Closed-walk bounds for the Γ-matrix Kitaev model on a four-coordinated trigonal net, K = (1, 1)

Spins 3/2, each with five anticommuting Hermitian matrices Γ that square to 1, sit on an infinite four-coordinated trigonal net. Its 3D cell has six sites (A1 to A6), and A3(0,0,−1) is A3 shifted by (0,0,−1) cells. Each cell's twelve bonds form two symmetry classes:
class 1, K₁ = 1: A1–A3, A1–A3(0,0,−1), A2–A6, A2–A6(0,0,−1), A4–A5, A4–A5(0,0,−1) (making chains)
class 2, K₂ = 1: A1–A2, A1–A4(0,0,1), A2–A4, A3–A5(−1,0,0), A3–A6(−1,−1,0), A5–A6(0,−1,−1) (making chains)
A site uses a different Γ for each of its bonds in H = Σ K ΓᵢΓⱼ. Bound the ground-state energy per site, e, without assuming a flux sector.

Bounds are rounded outwards (lower ones down, upper ones up), and any percentage after “over” down. Gaps come from the printed bounds.

Kitaev's mapping turns H into free Majorana fermions with conserved bond signs uᵢⱼ = −uⱼᵢ = ±1. For the best signs, e = −⟨|ε|⟩/2, averaged over the eigenvalues ε of Mᵢⱼ = iKuᵢⱼ. Row sums show |ε| ≤ 4. The moments μₙ = ⟨εⁿ⟩ count closed walks, and odd loops cancel against their reverses. Let w₁, w₂, w₃ be the mean product of iu around these loops, from −1 (π flux) to 1:
w₁: A1–A2–A6–A2(0,0,1)–A1(0,0,1)–A3, six hexagons a cell
w₂: A1–A2–A4–A5–A4(0,0,1)–A2(0,0,1)–A1(0,0,1)–A3, six octagons a cell
w₃: A1–A2–A4–A5–A3(1,0,0)–A6(0,−1,0)–A5(0,0,1)–A4(0,0,1), six octagons a cell
With ΣK² = 4 at A1,
  μ₂ = 4
  μ₄ = 28
  μ₆ = 232 + 12w₁
  μ₈ = 2092 + 288w₁ + 16w₂ + 16w₃
  μ₁₀ = 19854 + 4840w₁ + 460w₂ + 460w₃ + 140v
where −1 ≤ v ≤ 1 averages the 42 further loops a cell that 10 steps can trace.

Cauchy–Schwarz gives e ≥ −√μ₂/2 ≥ −1.0000. An even polynomial that touches t = |ε| from above at 3/2 and 3 uses more:
  8019 + 6075t² − 432t⁴ + 16t⁶ − 13122t = (2t − 3)²(t − 3)²(99 + 36t + 4t²) ≥ 0.
Averaging gives 13122⟨|ε|⟩ ≤ 23935 + 192w₁, which is at most 24127, at w₁ = 1. So e ≥ −24127/26244 > −0.9194.

For a trial sector, take u = 1 along each bond as listed, but −1 on A1–A3, A2–A6, A4–A5, A5–A6(0,−1,−1), A1(0,1,0)–A3(0,1,−1), A2(0,1,0)–A6(0,1,0), A4(0,1,0)–A5(0,1,0) and A3(0,1,0)–A5(−1,1,0), repeated by (1,2,1), (1,0,0) and (0,0,1). Then w₁ = 1, w₂ = 1 and w₃ = −1, and this sector has μ₄ = 28 and μ₆ = 244. Hölder's inequality gives e ≤ −√(μ₂³/μ₄)/2 ≤ −0.7559, and polynomials under |ε| of degree 8, 12 and 32 give −0.8409, −0.8612 and −0.8827. An uncertified band sum is −0.8867.

Any even polynomial above |ε| on [0, 4] bounds e from below once every loop is given its worst flux. A linear program picks one of each degree, and Sturm's theorem checks it. An entry keeps the bound of an earlier polynomial, of the same or a lower degree, where that is higher. The last two columns describe the uncertified optimum, and like the gap they use the loop relations.
degree | loop types | e ≥ | with loop relations | relative gap to −0.8827 | touches at t | w₁, w₂, w₃
2 | 0 | −1.0000 | −1.0000 | 13% | 2.0 | –
4 | 0 | −0.9533 | −0.9533 | 8.0% | 1.7, 4.0 | –
6 | 1 | −0.9177 | −0.9177 | 4.0% | 1.3, 3.0 | 1
8 | 3 | −0.9125 | −0.9107 | 3.2% | 1.2, 2.8, 4.0 | 1, 1, −1
10 | 8 | −0.9066 | −0.9007 | 2.0% | 0.9, 2.3, 3.3 | 1, 1, −1
12 | 38 | −0.9064 | −0.8979 | 1.7% | 0.9, 2.1, 3.2, 4.0 | 1, 1, −1
14 | 167 | −0.9064 | −0.8943 | 1.3% | 0.7, 1.9, 2.9, 3.5 | 1, 1, −1
Two loops of type 1 merge into one of type 2, whose sign is their product. That relation requires 2w₁ − w₂ ≤ 1. Without the relations, the optimum at degree 8 has w₁ = 1 and w₂ = −1, which makes the left side 3.

The best lower bound is the table's entry for degree 14 with loop relations, from a separate polynomial that isn't printed. So −0.8943 ≤ e ≤ −0.8827. At degree 14 with the loop relations, w₁ ≤ −0.47 would force e ≥ −0.8826, so over 26% of those hexagons have zero flux. The 0.0116 between the bounds is too wide for this energy argument to fix the sign of w₁, w₂ or w₃.